Ground state of 31 particles with the Riesz repulsion 1/r⁶ in a 3D harmonic trap

31 identical classical particles move in 3 dimensions, each with the energy U = ρ²/2 at distance ρ from the centre. Each of the 465 pairs adds v = 1/r⁶, with r the straight-line distance. Enclose the lowest energy E₀ over all configurations.

Bounds are rounded outwards (lower ones down, upper ones up). Gaps come from the printed bounds.

The tangent in r² at r = 1.93 gives v ≥ 0.077395 − 0.015584r² (rounded outwards). As Σ_pairs r² ≤ 31 Σρ², each particle is left with U − 0.483104ρ² ≥ 0, and E₀ ≥ 35.9.

The best of 600 numerical descents (point group C3), with its particles grouped by ρ, and with distances and energies from the unrounded positions:
particles | ρ | nearest r | ΣU | Σv within
6 | 0.89 to 0.93 | 1.26 to 1.28 | 2.50 | 2.70
25 | 1.73 to 2.15 | 1.26 to 1.36 | 48.79 | 7.46
Pairs between rows add 6.93. The total, verified and rounded up, gives E₀ ≤ 68.38.

Let K(x, x′) = Σ_m K_m(ρ, ρ′) P_m(cos γ), with Legendre polynomials of the angle γ at the centre. If each K_m is a positive semidefinite form in a few functions of ρ, then Σ_ij K, with i = j included, is a sum of squares. Subtracting it and sharing the one-body terms among the pairs gives E₀ ≥ 465 min [v − 2K(x, x′) + W(x) + W(x′)] with W = [U − K(x, x)]/30. With functions adapted to the trial configuration above, a semidefinite program picks K at sampled positions, and the minimum is then bounded rigorously on small cells, and far out by the growth of U. Its dual, the relaxed optimum, is a pair distribution that no configuration need have. The table gives its (uncertified) particle count and mean ρ in zones cut midway between the rows above. Gaps are relative to 31a|v′(a)| = 36.8, with a = 1.31 the median nearest distance.
functions for m = 0, 1, … | relaxed optimum | lower bound | gap | seconds
3 1 1 1 | 23.47 at 1.08, 7.53 at 2.03 | 41.0 | 74% | 5.2
4 3 2 2 1 1 | 4.54 at 0.69, 26.46 at 1.76 | 59.32 | 25% | 7.0
5 3 3 2 2 2 1 1 | 7.34 at 0.94, 23.66 at 1.91 | 64.41 | 11% | 8.2
6 4 4 3 3 2 2 2 1 1 1 | 6.68 at 0.96, 24.32 at 1.95 | 66.97 | 3.8% | 8.0
7 5 5 4 4 3 3 2 2 2 2 1 1 | 5.87 at 0.92, 25.13 at 1.95 | 67.56 | 2.2% | 7.5

Of the best kernel's gap of 0.82 (with shares from unrounded values), 14% is the trial's Σ_ij K, led by m = 0 (3%). Passing from sampled positions to whole cells loses 15%, and the rest is pairs above the minimum.

The number n of particles with ρ < 1.3125 is 6 in the trial and 5.87 in the best kernel's relaxed optimum. Once n is fixed, pairs with two, one or no particles there can have separate minima. For n = 6 a new kernel gives 15 × 0.14847 + 150 × 0.14535 + 300 × 0.14525 ≥ 67.60. One more kernel is made for n = 0 to 5 together and one for n = 7 to 31 together (27 s in all), and each n takes the best bound from any kernel, the earlier ones included:
n | E, at least
0 | 67.79
1 | 67.78
2 | 67.75
3 | 67.72
4 | 67.67
5 | 67.62
6 | 67.60
7 | 67.65
8 | 67.72
9 | 67.80
10 | 67.88
11 | 67.97
12 | 68.06
13 | 68.15
14 | 68.25
15 | 68.36
16 to 31 | 68.46
Bounds above 68.38 rule out all but n = 0 to 15 for a ground state. In all, 67.60 ≤ E₀ ≤ 68.38, a gap of 2.1% against the tangent's 88%.